Closed-form bounds for a ring of 16 sites in the Hubbard model

The 16 sites have one orbital each, and the 16 bonds are 1–2–…–16 and 1–16. The Hamiltonian is H = −t Σ hᵢⱼ + U Σ nᵢ↑nᵢ↓, where hᵢⱼ = Σσ (c†ᵢσ cⱼσ + h.c.) hops along a bond. Here t = 1 and U = 12, so energies are in units of t.

We bracket E₀, the lowest energy of this finite lattice model with 16 electrons, from the bond graph and its spectrum. Working figures are rounded, while bounds come from interval arithmetic.

Bounds are rounded outwards (lower ones down, upper ones up), and working figures to the nearest. Gaps and percentages come from the printed bounds, and a percentage after “at least” is rounded down.

The graph is bipartite, with the eight sites 1, 3, 5, 7, 9, 11, 13 and 15 on one sublattice and eight on the other, so by Lieb's theorem the ground state has spin 0. Its adjacency matrix A has two zero eigenvalues, and the others are ±x, where y = x² solves y⁷ − 16y⁶ + 104y⁵ − 352y⁴ + 660y³ − 672y² + 336y − 64 = 0. So x = 2, 1.84776 (twice), 1.41421 (twice) and 0.76537 (twice). Dropping the repulsion gives E₀ ≥ −2Σx ≥ −20.110.

Langer and Mattis's bound splits H − 48 by spin, into two copies of Tσ + 3Σsᵢ(nᵢσ − ½), where Tσ is one spin's hopping and sᵢ = 2nᵢ,−σ − 1 = ±1 is conserved. With s the diagonal matrix of those signs, each is at least −½tr√(A² + 9 − 3(As + sA)). Changing sign on one sublattice reverses only the last term, so by concavity it can be dropped:
E₀ ≥ 48 − tr√(A² + 9) ≈ 48 − 2(3.6056 + 2×3.5234 + 2×3.3166 + 2×3.0961) − 2×3 = −4.9556, and the certified bound is E₀ ≥ −4.956.

Counting closed walks avoids the eigenvalues. From tr A² = 32, Jensen's inequality gives E₀ ≥ 48 − 16√(2 + 9) ≥ −5.066. The graph has 16 bonds, 16 two-bond paths and 16 three-bond paths, so tr A⁴ = 2×16 + 4×16 = 96 and tr A⁶ = 2×16 + 12×16 + 6×16 = 320. The Gauss rule with these moments of y = x² has nodes at the roots of y² − 4y + 2, 0.586 and 3.414, with weights 8.000 and 8.000. It can only overestimate √(y + 9), whose fourth derivative is negative, so E₀ ≥ −4.956, which recovers 100% of the 0.110 that Jensen lost at these digits.

For upper bounds, let the two spins fill the negative levels of −A with opposite staggered potentials ±Δ. At Δ = 5.8, with ω = √(x² + Δ²), each eigenvalue ±x contributes −x²/ω to the hopping energy and Δ/ω to the total staggered moment.

x | eigenvalues | ω | x²/ω | Δ/ω
2.00000 | 2 | 6.13514 | 0.65198 | 0.94537
1.84776 | 4 | 6.08722 | 0.56088 | 0.95282
1.41421 | 4 | 5.96992 | 0.33501 | 0.97154
0.76537 | 4 | 5.85028 | 0.10013 | 0.99141
0.00000 | 2 | 5.80000 | 0.00000 | 1.00000

The hopping energy is −5.28804, and the moment per site is m = 0.972114. Each site's double occupancy is (1 − mᵢ²)/4, and uneven moments only lower the total, so this spin-density wave's repulsion is at most 48(1 − m²) ≈ 2.63973, and E₀ ≤ −2.648.

A product of singlets puts the two-electron ground state on 1–16, 2–3, 4–5, 6–7, 8–9, 10–11, 12–13 and 14–15 (6 − √40 = −0.3246 each). The other eight bonds average to zero, so E₀ ≤ −2.596.

With the spin-density wave, −4.956 ≤ E₀ ≤ −2.648, a gap of 87% of that state's binding energy from separate sites. A matrix-product state of bond dimension 200 reaches −3.618, so at least 42% of that gap is on the upper side. Redoing the closed-form constructions at other U gives:

U | E₀ ≥ | ≤ spin-density wave | ≤ product of singlets | gap to the best of these
0.5 | −18.447 | −18.146 | −14.124 | 1.7%
1 | −16.955 | −16.205 | −12.492 | 4.6%
2 | −14.437 | −12.496 | −9.888 | 16%
4 | −10.842 | −7.504 | −6.627 | 44%
8 | −6.913 | −3.937 | −3.777 | 76%
16 | −3.830 | −1.992 | −1.969 | 92%